Raising a 2-RDM bound without knowing the answer: 6 electrons in 5 orbitals of the molecule N=C=NCl

The molecule CHClN₂ (SMILES N=C=NCl, with its heavy atoms numbered from the left). Bond lengths in Å: N1–C 1.20; C–N3 1.21. We keep 6 electrons in 5 localized RHF/6-31G orbitals, and freeze the other 32. Filled in the mean field: 1 = sp(N3), 2 = π(C–N3), 3 = π(N1–C). Empty: 4 = π*(N1–C), 5 = π*(N1–C–N3).

H = Σ h_pq E_pq + ½ Σ (pq|rs)(E_pq E_rs − δ_qr E_ps), where E_pq = a_p†a_q + b_p†b_q, and a and b annihilate up and down electrons. Our bounds are for this finite model, defined by these rounded integrals, with h_pq = h_qp, (pq|rs) = (qp|rs) = (rs|pq) and all others zero. Repulsion integrals under 3 were replaced by their mean field. All energies are in millihartree.
h11 = −2836, h22 = −2687, h33 = −2150, h44 = −2002, h55 = −2156, h12 = 1, h13 = −126, h14 = −145, h23 = 7, h24 = 8, h25 = −169, h34 = 194, h45 = −13
(11|11) = 717, (11|22) = 528, (11|33) = 257, (11|44) = 369, (11|55) = 426, (22|22) = 553, (22|33) = 298, (22|44) = 392, (22|55) = 478, (33|33) = 531, (33|44) = 484, (33|55) = 402, (44|44) = 523, (44|55) = 467, (55|55) = 522
(12|12) = 49, (13|13) = 10, (14|14) = 65, (15|15) = 28, (23|23) = 3, (24|24) = 10, (25|25) = 128, (34|34) = 134, (35|35) = 10, (45|45) = 19
(11|13) = 7, (11|14) = 135, (11|15) = 6, (11|24) = −5, (11|25) = 133, (11|34) = −60, (22|13) = 20, (22|14) = 53, (22|24) = −3, (22|25) = 77, (22|34) = −73, (33|13) = −10, (33|14) = −61, (33|15) = −4, (33|24) = 3, (33|25) = −73, (33|34) = 64, (44|13) = 12, (44|14) = −36, (44|15) = −4, (44|25) = −55, (44|34) = −19, (55|13) = 18, (55|15) = −6, (55|25) = −24, (55|34) = −53
(12|15) = 33, (12|24) = 8, (12|25) = −3, (12|35) = −3, (12|45) = 13, (13|14) = −4, (13|25) = −8, (13|34) = −35, (14|24) = −3, (14|25) = 65, (14|34) = −7, (15|24) = 10, (15|25) = 3, (23|24) = −4, (23|35) = −5, (23|45) = 6, (24|25) = −4, (24|35) = 5, (24|45) = −5, (25|34) = 11, (35|45) = −6

We want a good lower bound on the energy E of the lowest singlet, and will compare with a trial state only at the end. The variational 2-RDM (two-electron reduced density matrix) lower bound, or bootstrap, is a semidefinite program. Its unknowns are the one- and two-body moments (expectation values), and it minimizes ⟨H⟩ under conditions that the true state meets. The moments that it finds, the minimizer, need not be those of any state. They can be taken real, and averaged over spin rotations. We start with the sum rules ⟨N⟩ = 6, ⟨E_pq N⟩ = 6⟨E_pq⟩ and ⟨S²⟩ = 0, and with ⟨O†O⟩ ≥ 0 for every O that removes two electrons (the P condition), adds two (Q) or moves one (G). At each step we try further conditions, going on to larger ones, up to a limit, if none gains much. We shortlist them by their results, and from that list keep the cheapest that gains at least three quarters as much as the best.

For orbital 1, say, α1 = a1†a1, β1 = b1†b1, α1′ = 1 − α1, n1 = E11, m1 = 2 − n1, and S1 is its spin. Numbers are computed in floating point unless they are called proved. Proved bounds are rounded outwards. Unproved energies and gains can be off by 1 in their last digit, as we round them so that they add up. Working uses the printed numbers, an expectation value given without working uses the unrounded moments, and a 0 may be a small number rounded.

Step 1. P, Q and G give −9385.296. We show a few of the moments, rounded, in units of 10⁻⁵.
moment | meaning | minimizer
n4 | electrons in π*(N1–C) | 5060
m3 | holes in π(N1–C) | 3861
n5 | electrons in π*(N1–C–N3) | 3859
m3n4 | holes in π(N1–C) times electrons in π*(N1–C) | 7642
m2n5 | holes in π(C–N3) times electrons in π*(N1–C–N3) | 6678
m1n4 | holes in sp(N3) times electrons in π*(N1–C) | 2115
S2·S5 | spin correlation of π(C–N3) and π*(N1–C–N3) | −496
S1·S4 | spin correlation of sp(N3) and π*(N1–C) | −482
S4·S5 | spin correlation of π*(N1–C) and π*(N1–C–N3) | −176
E43² | a pair from π(N1–C) to π*(N1–C) | −26681
E52² | a pair from π(C–N3) to π*(N1–C–N3) | −23339
E41E52 | electrons from sp(N3) to π*(N1–C) and from π(C–N3) to π*(N1–C–N3) | −15377

Erdahl's T1 condition is ⟨O†O + OO†⟩ ≥ 0 for any sum O of products of three annihilators. The three-body terms cancel. T2 is like T1, but for products of a creator followed by two annihilators. The negative eigenvalues of the whole T1 matrix, over spin orbitals, add up to −2347 in those units, with most weight on products of the orbitals 345 (15%), 144 (12%), 234 (10%) and 255 (9%). Those of T2 add up to −15764, led by 4†25 (6%), 5†34 (5%), 3†14 (5%) and 2†34 (5%).

To find the numbered tests, we scan thousands of simple inequalities at the minimizer, and pick a few that it breaks, favouring short ones with a large estimated gain.

(1) This tests the amplitude for moving two electrons from π(C–N3) and π*(N1–C) to π(N1–C) and π*(N1–C–N3) with the T2 operators u = a4†a2a5, v = b4†a2b5 and w = b3†a2b2, writing (u,v) for ⟨u†v + vu†⟩.
(u,u) = ⟨α2α4′α5 + α2′α4α5′⟩ = ⟨α5 + α2′α4 − α2′α5 − α4α5⟩ = 1930 + 326 − 1835 − 413 = 8
(v,v) = ⟨α2β4′β5 + α2′β4β5′⟩ = ⟨β5 + α2′β4 − α2′β5 − β4β5⟩ = 1930 + 394 − 1504 − 413 = 407
(w,w) = ⟨α2β2β3′ + α2′β2′β3⟩ = ⟨β3′ + α2′β2′ − α2′β3′ − β2′β3′⟩ = 1931 + 1425 − 228 − 176 = 2952
(u,v) = ⟨a4†b5†b4a5⟩ = 117
(u,w) = ⟨a5†b3†b2a4⟩ = −431
(v,w) = ⟨b3†b5†b4b2⟩ = −258
For O = 12u − 2v + w, (O,O) = 144(8) + 4(407) + 2952 − 48(117) + 24(−431) − 4(−258) = −9196, which is impossible.

(2) X = α2′ + β4 − α5 takes integer values, so X(X − 1) ≥ 0.
⟨½X(X − 1)⟩ = ⟨α5 + α2′β4 − α2′α5 − β4α5⟩ = 1930 + 394 − 1835 − 530 = −41, which is impossible.

T2′ extends T2 by letting each of its two squares add its own single annihilators, on any of the same orbitals, to O. Braces limit O to some orbitals. Three sets in braces give the orbitals for each of O's three factors. Doublet or quartet limits O to that spin.
A condition's cost is its number of Lagrange multipliers: one for an equation or inequality, and r(r + 1)/2 for each spin block with r rows, which makes 1000 for P, Q and G. Its least eigenvalue is that of its matrix at the current minimizer, in the moments' units, with a row for each distinct product of operators. Its gain is the rise in the bound when we add it and solve again.
To search for good orbitals for a type of condition, we estimate the gains of many choices, solve with up to three of the most promising, and list the best. Other candidates may just take the orbitals of a numbered test. In all we solve with 23 conditions, and list 9.
condition | cost | least eigenvalue | gain
(2) alone | 1 | – | 0.028
(1) with any coefficients | 6 | −68 | 0.150
T1 on {5}{1,2}{1,2} | 11 | −57 | 0.072
doublet T2 on {3,4}†{2}{2,5} | 21 | −97 | 0.170
T2 on {3,4}†{2}{2,5} | 24 | −97 | 0.181
T1 on {1,3,4} | 37 | −100 | 0.126
T2′ on {3,5} | 81 | −14 | 0.001
quartet T2 on {1,2,3,4,5}†{1,5}{2,5} | 120 | −108 | 0.336
doublet T2 on {3,4,5}†{5}{1,2,5} | 120 | −117 | 0.234
We keep quartet T2 on {1,2,3,4,5}†{1,5}{2,5}, and the bound rises to −9384.960.

Step 2. The unit is now 10⁻⁴. From here on we mostly pick moments that have changed a lot, or that a test below depends on.
moment | meaning | last minimizer | minimizer
n4n5 | electrons in π*(N1–C) times electrons in π*(N1–C–N3) | 189 | 158
S1·S4 | spin correlation of sp(N3) and π*(N1–C) | −48 | −51
S1·S5 | spin correlation of sp(N3) and π*(N1–C–N3) | 11 | 4
S4·S5 | spin correlation of π*(N1–C) and π*(N1–C–N3) | −18 | −7
E21² | a pair from sp(N3) to π(C–N3) | 71 | 55

The negative eigenvalues of T1 add up to −146, led by 345 (24%), 234 (11%), 134 (11%) and 255 (8%). Those of T2 add up to −1071, led by 5†34 (5%), 3†35 (5%), 4†45 (5%) and 3†14 (5%).

(3) This tests the amplitude for moving two electrons from sp(N3) and π(C–N3) to π*(N1–C) and π*(N1–C–N3) with the T1 operators u = a3a4b5, v = a2a4b4 and w = a1b2a3.
(u,u) = ⟨α3α4β5 + α3′α4′β5′⟩ = ⟨α3′ − α3′α4 − α3′β5 + α4β5⟩ = 193 − 193 − 22 + 42 = 20
(v,v) = ⟨α2α4β4 + α2′α4′β4′⟩ = ⟨α2′ − α2′α4 − α2′β4 + α4β4⟩ = 183 − 30 − 35 + 214 = 332
(w,w) = ⟨α1β2α3 + α1′β2′α3′⟩ = ⟨1 − α1′ − β2′ − α3′ + α1′β2′ + α1′α3′ + β2′α3′⟩ = 10000 − 68 − 183 − 193 + 23 + 8 + 16 = 9603
(u,v) = ⟨a3†b5†b4a2⟩ = −40
(u,w) = ⟨a4†b5†b2a1⟩ = −422
(v,w) = 0
For O = 20u + 2v + w, (O,O) = 400(20) + 4(332) + 9603 + 80(−40) + 40(−422) + 4(0) = −1149, which is impossible.

(4) This tests the amplitude for moving two electrons from π(C–N3) and π*(N1–C) to π(N1–C) and π*(N1–C–N3) with the T2 operators u = b3†a3a4, v = b4†a1a4 and w = b2†a3a5.
(u,u) = ⟨α3β3′α4 + α3′β3α4′⟩ = ⟨α3′ − α3′β3′ − α3′α4 + β3′α4⟩ = 193 − 186 − 193 + 189 = 3
(v,v) = ⟨α1α4β4′ + α1′α4′β4⟩ = ⟨α4 − α1′α4 + α1′β4 − α4β4⟩ = 252 − 67 + 33 − 214 = 4
(w,w) = ⟨β2′α3α5 + β2α3′α5′⟩ = ⟨α3′ − β2′α3′ + β2′α5 − α3′α5⟩ = 193 − 16 + 148 − 22 = 303
(u,v) = ⟨−a3†b4†b3a1⟩ = −4
(u,w) = ⟨−a5†b3†b2a4⟩ = 40
(v,w) = 0
For O = 9u + 5v − w, (O,O) = 81(3) + 25(4) + 303 + 90(−4) − 18(40) − 10(0) = −434, which is impossible.

We can ask that a few orbitals have a positive reduced density matrix, with only the electron numbers and spins that the other orbitals can complete. Its higher moments are new unknowns, shared with any other condition on those orbitals. A density matrix has a row for each allowed state. Higher moments are chosen to make the least eigenvalue as large as possible, even where kept conditions share them.
We solve with 25 conditions, and list 12.
condition | cost | least eigenvalue | gain
(4) alone | 1 | – | 0.085
(4) with any coefficients | 6 | −4.3 | 0.087
T2 on {1,2} | 39 | 32 | 0.000
T2′ on {1,2} | 81 | 15 | 0.000
T1 on {2,3}{2,5}{4,5} | 88 | −4.5 | 0.028
density matrix of {1,3,4} | 91 | −1.0 | 0.175
doublet T2 on {3,4,5}†{5}{1,2,5} | 120 | −5.4 | 0.060
T1 on {1,3,4,5} | 220 | −4.9 | 0.073
T1 on {1,4}{2,3}{3,4,5} | 246 | −13 | 0.102
T2 on {1,3,4} | 423 | −8.0 | 0.108
T2′ on {1,3,4}†{1,4}{2,5} | 673 | −15 | 0.229
all of T1 | 875 | −16 | 0.500
We keep all of T1, and the bound rises to −9384.460.

Step 3.
moment | meaning | last minimizer | minimizer
m1m3 | holes in sp(N3) times holes in π(N1–C) | 34 | 14
S1·S5 | spin correlation of sp(N3) and π*(N1–C–N3) | 4 | 9
S4·S5 | spin correlation of π*(N1–C) and π*(N1–C–N3) | −7 | −13
E52 | an electron from π(C–N3) to π*(N1–C–N3) | −291 | −285
E41E52 | electrons from sp(N3) to π*(N1–C) and from π(C–N3) to π*(N1–C–N3) | −1552 | −1583

The negative eigenvalues of T2 add up to −252, led by 4†45 (6%), 2†15 (5%), 3†34 (5%) and 4†24 (5%).

We solve with 15 conditions, and list 6.
condition | cost | least eigenvalue | gain
density matrix of {1,3,4} | 91 | −0.21 | 0.046
doublet T2 on {2,5}†{2,5}{2,3,4} | 253 | −1.3 | 0.017
T2 on {1,3,4} | 423 | −0.25 | 0.001
density matrix of {1,2,4,5} | 475 | −0.58 | 0.334
T2′ on {1,3,4}†{1,4}{2,5} | 673 | −3.0 | 0.081
T2 on {1,2,3,4}†{2,5}{1,2,3,4} | 2236 | −4.7 | 0.201
The last addition has cut the gain of T2 on {1,3,4} from 0.108 to 0.001. We keep the density matrix of {1,2,4,5}, and the bound rises to −9384.126.

Step 4.
moment | meaning | last minimizer | minimizer
m2m3 | holes in π(C–N3) times holes in π(N1–C) | 66 | 25
m3n5 | holes in π(N1–C) times electrons in π*(N1–C–N3) | 77 | 30
n4n5 | electrons in π*(N1–C) times electrons in π*(N1–C–N3) | 154 | 110
E41E52 | electrons from sp(N3) to π*(N1–C) and from π(C–N3) to π*(N1–C–N3) | −1583 | −1605
E52E14 | electrons from π(C–N3) to π*(N1–C–N3) and from π*(N1–C) to sp(N3) | 271 | 268

The negative eigenvalues of T2 add up to −108, led by 3†23 (8%), 3†35 (8%), 3†15 (5%) and 1†23 (5%).

We solve with 12 conditions, and list 8.
condition | cost | least eigenvalue | gain
density matrices of {1,2,3}, {1,3,4}, {1,3,5} and {2,3,4} | 364 | −0.05 | 0.014
T2 on {1,3,4}†{2,5}{1,3,4} | 837 | −3.3 | 0.037
doublet T2 on {1,2,3,4}†{1,2,3}{3,4,5} | 2346 | −1.9 | 0.030
T2′ on {1,2,3,4,5}†{2,4,5}{2,3,4,5} | 4120 | −2.4 | 0.115
T2 on {1,2,3,4,5}†{1,2,3}{1,2,3,4,5} | 6600 | −4.3 | 0.101
doublet T2 | 7875 | −5.5 | 0.191
all of T2 | 9150 | −5.5 | 0.192
all of T2′ | 10455 | −9.0 | 0.192
We keep doublet T2, and the bound rises to −9383.935.

We stop here, as the conditions have grown too costly.

How much is still missing? The bound has risen by 1.361, while the sum of T2's negative eigenvalues, in units of 10⁻⁴, has gone from −1576 to 0. But that sum can't see what T2 itself misses, so a small one doesn't mean a small gap. To know, we need an upper bound.
A configuration lists the number of electrons in each orbital. The upper bound comes from a trial state, here the lowest singlet eigenvector, at −9383.931. Its main configurations, with their weights rounded down, are 22200 95.6%, 22020 1.7%, 20202 1.2%, 11211 0.70%, 02220 0.15%, 12120 0.07%. So the gap was 1.365 and is now 0.004, with over 99% of it closed.

These four additions cost 9345. Leaving out each addition in turn would lose 0.000, 0.000, 0.007 and 0.191. So all of T1, for one, could now be dropped. For comparison, P, Q and G would leave 0.558 with all of T1 at a cost of 875, or 0.010 with all of T2′ at a cost of 10455.

For the conditions that we kept, the Lagrange multipliers write H as a constant plus terms with nonnegative expectation values (a sum-of-squares certificate, too long to print). Rounding them and the trial state, checking in exact arithmetic and rounding the result outwards proves −9383.935 ≤ E ≤ −9383.930.
Evaluating the certificate in the trial state shows where the remaining gap is, rounded so as to add up: 0.001 in Q and 0.003 in doublet T2. The other conditions have under 0.001 each.